3-state Potts model on the Cairo pentagonal lattice, with J₁, J₂, J₃, J₄ and J₅

The infinite Cairo pentagonal lattice has sites (0,0), (4,4) of type A and (1,−3), (−3,−1), (3,1), (−1,3) of type B, repeated with periods (8,0) and (0,8), with metric R² = x² + y². Each site has one of 3 colours s, and H = Σ J δ(sᵢ, sⱼ), counting each pair once, with couplings labelled by symmetry class.

class | R² | example | pairs per site
1 | 8 | (5,−1) to (3,1), B–B | 1/3
2 | 10 | (0,0) to (3,1), A–B | 4/3
3 | 20 | (3,1) to (−1,3), B–B | 4/3
4 | 26 | (0,0) to (1,5), A–B | 4/3
5 | 32 | (0,0) to (4,4), A–A | 2/3

Bound the ground-state energy per site, E₀, for (J₁, J₂, J₃, J₄, J₅) = (10, −5, 1, 2, −2), (4, 1, 1, −1, 1), (10, 2, 9, −11, 5) and (12, −7, 5, −5, 2).

With spatial averages P = ⟨δ(sᵢ, sⱼ)⟩, the energy per site is E = (1/3)J₁P₁ + (4/3)J₂P₂ + (4/3)J₃P₃ + (4/3)J₄P₄ + (2/3)J₅P₅. An inequality that holds in every state of a small cluster can be averaged over all the cluster's symmetry images. That makes it a linear constraint on these moments in any configuration, periodic or not. Below, a, b, c, … are the values on a cluster's sites, in order, and brackets give the classes of their pairs. Each step adds a constraint that the last optimum violates, and minimizes E again. The steps were picked from a wider search, with the final certificate known.

For (10, −5, 1, 2, −2), E = (10/3)P₁ − (20/3)P₂ + (4/3)P₃ + (8/3)P₄ − (4/3)P₅. Term by term, E ≥ −8 at the moments (P₁, P₂, P₃, P₄, P₅) = (0, 1, 0, 0, 1).
On the right triangle a (0,0), b (3,1), c (−1,3) [ab, ac in class 2; bc in 3], weights −1, 1, 1 give ⟨Σ N²⟩ = 3 − 4P₂ + 2P₃ ≥ 1, or L₁ = 1 − 2P₂ + P₃ ≥ 0. Here N is the total weight of the sites of one colour, and 3 integers with a given sum have the least Σ N² when as equal as possible. It was −1 at the last optimum; now linear programming gives E ≥ −20/3 at (0, 1, 1, 0, 1).
On the triangle a (0,0), b (3,1), c (1,5) [ab in 2; bc in 3; ac in 4], weights 1, −1, 1 give ⟨Σ N²⟩ = 3 − 2P₂ − 2P₃ + 2P₄ ≥ 1, or L₂ = 1 − P₂ − P₃ + P₄ ≥ 0. It was −1; now E ≥ −16/3 at (0, 2/3, 1/3, 0, 1).
On (4,−4), (0,0), (3,1) [bc in 2; ac in 4; ab in 5], weights 1, −1, 1 give ⟨Σ N²⟩ = 3 − 2P₂ + 2P₄ − 2P₅ ≥ 1, or L₃ = 1 − P₂ + P₄ − P₅ ≥ 0. It was −2/3; now E ≥ −40/9 at (0, 2/3, 1/3, 0, 1/3).
The certificate is E + 40/9 = (20/9)L₁ + (8/9)L₂ + (4/3)L₃ + (10/3)P₁ + (4/9)P₄, in which no term is negative. From above, a search of periodic cells suggests colour 1 at (−8,−8), (−9,−5), (12,−4), (1,−3), (9,−3), (−3,−1), (13,−1), (0,0), (3,1), (4,4), (5,7), (8,8), (−5,9), (11,9), (−1,11), (7,11), (−4,12), (−7,13); colour 2 at (5,−9), (8,−8), (−5,−7), (11,−7), (−1,−5), (7,−5), (−4,−4), (−7,−3), (−8,0), (−9,3), (12,4), (1,5), (9,5), (−3,7), (13,7), (0,8), (3,9), (4,12); otherwise colour 3, with periods (24,0), (0,24) (54-site cell). Per cell 0 of 18, 48 of 72, 24 of 72, 0 of 72 and 12 of 36 pairs are alike, which matches the optimum, so E₀ = −40/9.
Relative to the ordering energy (a uniformly random configuration’s energy minus this one’s), −2/9 + 40/9 = 38/9, the gap went 84%, 53%, 21%, 0, and dropping one constraint reopens it to 53% (L₁), 21% (L₂) or 21% (L₃). For general couplings the multipliers are (4J₃ + 2J₅ − 4J₂)/9 on L₁, (2J₅ − 4J₂ − 8J₃)/9 on L₂, −2J₅/3 on L₃, J₁/3 on P₁ and (4J₂ + 8J₃ + 12J₄ + 4J₅)/9 on P₄. Varying J₂ alone, the proof holds for −6 ≤ J₂ ≤ −3. Below −6 the structure is beaten by colour 1 where x + 3y ≡ 0, 6, 10 mod 16; otherwise colour 2 (12-site cell), with moments (0, 3/4, 1/2, 1/4, 1/2).

For (4, 1, 1, −1, 1), E = (4/3)P₁ + (4/3)P₂ + (4/3)P₃ − (4/3)P₄ + (2/3)P₅. With L₁ to L₃, E ≥ −4/3 at (0, 0, 0, 1, 0).
On (5,−1), (0,0), (4,4) [ab, ac in 4; bc in 5], weights −1, 1, 1 give ⟨Σ N²⟩ = 3 − 4P₄ + 2P₅ ≥ 1, or L₄ = 1 − 2P₄ + P₅ ≥ 0. It was −1; now E ≥ −2/3 at (0, 0, 0, 1, 1).
On the sites of L₃, weights −1, 1, 1 give ⟨Σ N²⟩ = 3 + 2P₂ − 2P₄ − 2P₅ ≥ 1, or L₅ = 1 + P₂ − P₄ − P₅ ≥ 0. It was −1, but (0, 0, 0, 2/3, 1/3) still reaches −2/3.
On a (0,0), b (3,1), c (−1,3), d (1,5) [cd in 1; ab, ac in 2; bc, bd in 3; ad in 4], unit weights give ⟨Σ N²⟩ = 4 + 2P₁ + 4P₂ + 4P₃ + 2P₄ ≥ 4+1+1, or L₆ = −1 + P₁ + 2P₂ + 2P₃ + P₄ ≥ 0. It was −1/3; now E ≥ −10/21 at (0, 1/7, 0, 5/7, 3/7).
On a (5,−1), b (0,0), c (3,1), d (−1,3), e (1,5), with [ab] for δ(a, b), add these lines, whose means follow the arrows:
  2[ac] + [de] → 3P₁
  3[bd] − [bc] → 2P₂
  [cd] + [ce] → 2P₃
  −[be] − 4[ab] → −5P₄
  2[ae] − 2[ad] → 0, in a further class 7, with R² = 52
Over 3⁵ states the least sum is −3, so L₇ = 3 + 3P₁ + 2P₂ + 2P₃ − 5P₄ ≥ 0. It was −2/7; now E ≥ −4/9 at (0, 0, 1/6, 2/3, 1/3).
The certificate is E + 4/9 = (2/3)L₄ + (5/9)L₆ + (1/9)L₇ + (4/9)P₁. Take colour 1 at (−3,−9), (8,−8), (3,−7), (−9,−5), (−4,−4), (9,−3), (5,−1), (0,0), (−5,1), (−9,3), (4,4), (9,5), (−3,7), (−8,8), (3,9), (7,11), (12,12), (−7,13); colour 2 at (5,−9), (−8,−8), (11,−7), (−1,−5), (4,−4), (−7,−3), (13,−1), (8,0), (3,1), (−1,3), (12,4), (−7,5), (5,7), (0,8), (11,9), (−9,11), (−4,12), (1,13); otherwise colour 3, with periods (24,0), (0,24) (54-site cell). Per cell 0 of 18, 0 of 72, 12 of 72, 48 of 72 and 12 of 36 pairs are alike, which matches the optimum, so E₀ = −4/9.
Relative to the ordering energy, 10/9 + 4/9 = 14/9, the gap went 57%, 14%, 14%, 2.0%, 0, and dropping one constraint reopens it to 14% (L₄), 14% (L₆) or 2.0% (L₇). The simpler choice of colour 1 at (5,−1), (0,0), (−5,1); colour 2 at (1,−3), (−1,3), (4,4), (0,8); otherwise colour 3, with periods (8,8), (8,−8) (12-site cell) has moments (0, 0, 1/4, 5/8, 1/4), so the certificate's nonzero terms are L₆ = 1/8 and L₇ = 3/8, and it lies (5/9)·(1/8) + (1/9)·(3/8) = 1/9 above the lower bound.

For (10, 2, 9, −11, 5), E = (10/3)P₁ + (8/3)P₂ + 12P₃ − (44/3)P₄ + (10/3)P₅. With L₁ to L₇, E ≥ −229/27 at (1/18, 1/2, 0, 5/6, 2/3).
On a (5,−1), b (0,0), c (3,1), d (−1,3), e (4,4), add:
  2[ac] → 2P₁
  2[bd] − 2[ce] → 0, in class 2
  2[cd] → 2P₃
  −([ab] + [ae]) − 2[de] → −4P₄
  −[be] → −P₅
Over 3⁵ states the least sum is −3, so L₈ = 3 + 2P₁ + 2P₃ − 4P₄ − P₅ ≥ 0. It was −8/9; now E ≥ −25/3 at (1/10, 1/10, 0, 7/10, 2/5).
On a (−5,1), b (3,1), c (−1,3), d (1,5) [cd in 1; ac, bc, bd in 3; ad in 7; ab in a further class 9, with R² = 64], unit weights give ⟨Σ N²⟩ = 4 + 2P₁ + 6P₃ + 2P₇ + 2P₉ ≥ 4+1+1, or −1 + P₁ + 3P₃ + P₇ + P₉ ≥ 0. On a (1,−3), b (0,0), c (−5,1), d (3,1) [ab, bd in 2; ad in 3; bc in 4; ac in 7; cd in 9], weights 1, 1, −1, 1 give ⟨Σ N²⟩ = 4 + 4P₂ + 2P₃ − 2P₄ − 2P₇ − 2P₉ ≥ 1+1, or 1 + 2P₂ + P₃ − P₄ − P₇ − P₉ ≥ 0. Adding these two cancels P₇ and P₉ and leaves L₉ = P₁ + 2P₂ + 4P₃ − P₄ ≥ 0. It was −2/5; now E ≥ −47/6 at (1/4, 1/4, 0, 3/4, 1/2).
The certificate is E + 47/6 = (109/24)L₄ + (1/6)L₅ + (25/24)L₈ + (5/4)L₉ + (59/12)P₃. Take colour 1 at (−9,−21), (−3,−17), (5,−17), (−8,−16), (11,−15), (−1,−13), (4,−12), (−7,−11), (5,−9), (0,−8), (11,−7), (−1,−5), (4,−4), (5,−1), (13,−1), (0,0), (8,0), (−5,1), (3,1), (4,4), (12,4), (9,5), (−3,7), (−8,8), (3,9), (11,9), (−7,13), (5,15), (−9,19), (−1,19), (−4,20), (4,20), (9,21), (−5,25), (3,25); colour 2 at (−1,−21), (7,−21), (4,−20), (12,−20), (−7,−19), (9,−19), (8,−16), (3,−15), (−9,−13), (9,−11), (−3,−9), (−8,−8), (−9,−5), (7,−5), (−4,−4), (12,−4), (−7,−3), (1,−3), (−8,0), (11,1), (−1,3), (−7,5), (5,7), (0,8), (−9,11), (−1,11), (−4,12), (4,12), (1,13), (9,13), (0,16), (−5,17), (7,19), (1,21), (13,23), (8,24); otherwise colour 3, with periods (24,0), (0,48) (108-site cell). Per cell 5 of 36, 30 of 144, 6 of 144, 102 of 144 and 31 of 72 pairs are alike, and the moments are (5/36, 5/24, 1/24, 17/24, 31/72), so −47/6 ≤ E₀ ≤ −803/108. The gap, (109/24)·(1/72) + (1/6)·(5/72) + (25/24)·(7/72) + (5/4)·(1/72) + (59/12)·(1/24) = 43/108, comes from L₄ = 1/72, L₅ = 5/72, L₈ = 7/72, L₉ = 1/72 and P₃ = 1/24. The search did not close it.
Relative to the ordering energy, 20/9 + 803/108 = 1043/108, the gap went 11%, 9.3%, 4.1%, and dropping one constraint widens it to 51% (L₄), 5.8% (L₅), 11% (L₈) or 9.3% (L₉). The simpler choice of colour 1 at (13,−9), (8,−8), (−5,−7), (−1,−5), (7,−5), (13,−1), (0,0), (8,0), (−5,1), (3,1), (9,5), (−3,7), (−9,11), (7,11), (−4,12), (1,13); colour 2 at (−3,−9), (−8,−8), (3,−7), (11,−7), (12,−4), (−7,−3), (5,−1), (11,1), (−1,3), (4,4), (5,7), (13,7), (0,8), (8,8), (−5,9), (3,9), (4,12), (12,12), (9,13); otherwise colour 3, with periods (24,0), (0,24) (54-site cell) has moments (1/9, 7/36, 1/18, 25/36, 7/18), so the certificate's nonzero terms are L₅ = 1/9, L₈ = 1/6, L₉ = 1/36 and P₃ = 1/18, and it lies (1/6)·(1/9) + (25/24)·(1/6) + (5/4)·(1/36) + (59/12)·(1/18) = 1/2 above the lower bound.

For (12, −7, 5, −5, 2), E = 4P₁ − (28/3)P₂ + (20/3)P₃ − (20/3)P₄ + (4/3)P₅. With L₁ to L₉, E ≥ −26/3 at (0, 1/2, 0, 2/3, 1/3).
On the sites of L₂, weights −1, 1, 1 give ⟨Σ N²⟩ = 3 − 2P₂ + 2P₃ − 2P₄ ≥ 1, or L₁₀ = 1 − P₂ + P₃ − P₄ ≥ 0. It was −1/6; now E ≥ −8 at (0, 1, 1, 1, 1).
On (5,−1), (0,0), (3,1) [ac in 1; bc in 2; ab in 4], weights 1, −1, 1 give ⟨Σ N²⟩ = 3 + 2P₁ − 2P₂ − 2P₄ ≥ 1, or L₁₁ = 1 + P₁ − P₂ − P₄ ≥ 0. It was −1, but (0, 1/2, 0, 1/2, 0) still reaches −8.
On the sites of L₆, weights −1, 1, 1, 1 give ⟨Σ N²⟩ = 4 + 2P₁ − 4P₂ + 4P₃ − 2P₄ ≥ 1+1, or L₁₂ = 1 + P₁ − 2P₂ + 2P₃ − P₄ ≥ 0. It was −1/2; now E ≥ −20/3 at (1/6, 2/3, 1/3, 1/2, 0).
On a (0,0), b (3,1), c (−1,3), d (4,4), e (1,5) [ce in 1; ab, ac, bd, de in 2; bc, be in 3; ae, cd in 4; ad in 5], weights −1, 1, 1, −1, 1 give ⟨Σ N²⟩ = 5 + 2P₁ − 8P₂ + 4P₃ − 4P₄ + 2P₅ ≥ 1, or L₁₃ = 2 + P₁ − 4P₂ + 2P₃ − 2P₄ + P₅ ≥ 0. It was −5/6; now E ≥ −92/15 at (1/5, 2/5, 1/5, 4/5, 3/5).
On a (5,−1), b (0,0), c (3,1), d (−1,3), e (4,4), f (1,5), add:
  4[df] + 2[ac] → 6P₁
  −2([bc] + [bd] + [ce] + [ef]) → −8P₂
  2([cd] + [cf]) → 4P₃
  −([ab] + [ae]) − 2([bf] + [de]) → −6P₄
  [be] → P₅
Over 3⁶ states the least sum is −5, so L₁₄ = 5 + 6P₁ − 8P₂ + 4P₃ − 6P₄ + P₅ ≥ 0. It was −2/5; now E ≥ −6 at (1/4, 3/8, 1/8, 3/4, 1/2).
The certificate is E + 6 = (1/3)L₄ + (4/3)L₁₀ + (4/3)L₁₂ + (2/3)L₁₃ + (1/3)L₁₄. Take colour 1 at (5,−1), (−1,3), (4,4), (9,5), (3,9); colour 2 at (−3,−1), (7,3), (−4,4), (1,5), (−5,9); otherwise colour 3, with periods (16,0), (0,16) (24-site cell). Per cell 2 of 8, 12 of 32, 4 of 32, 24 of 32 and 8 of 16 pairs are alike, which matches the optimum, so E₀ = −6.
Relative to the ordering energy, −4/3 + 6 = 14/3, the gap went 57%, 43%, 43%, 14%, 2.9%, 0, and dropping one constraint reopens it to 2.3% (L₄), 1.4% (L₁₀), 2.9% (L₁₂), 8.6% (L₁₃) or 2.9% (L₁₄). As P₂ = 3/8 + (7/16)L₄ − (1/2)L₁₀ + (3/4)L₁₂ − (3/8)L₁₃ − (1/16)L₁₄, any configuration within ε of E₀ has 3/8 − (9/16)ε ≤ P₂ ≤ 3/8 + (21/16)ε.

The searches whose results were kept took 0.9 s.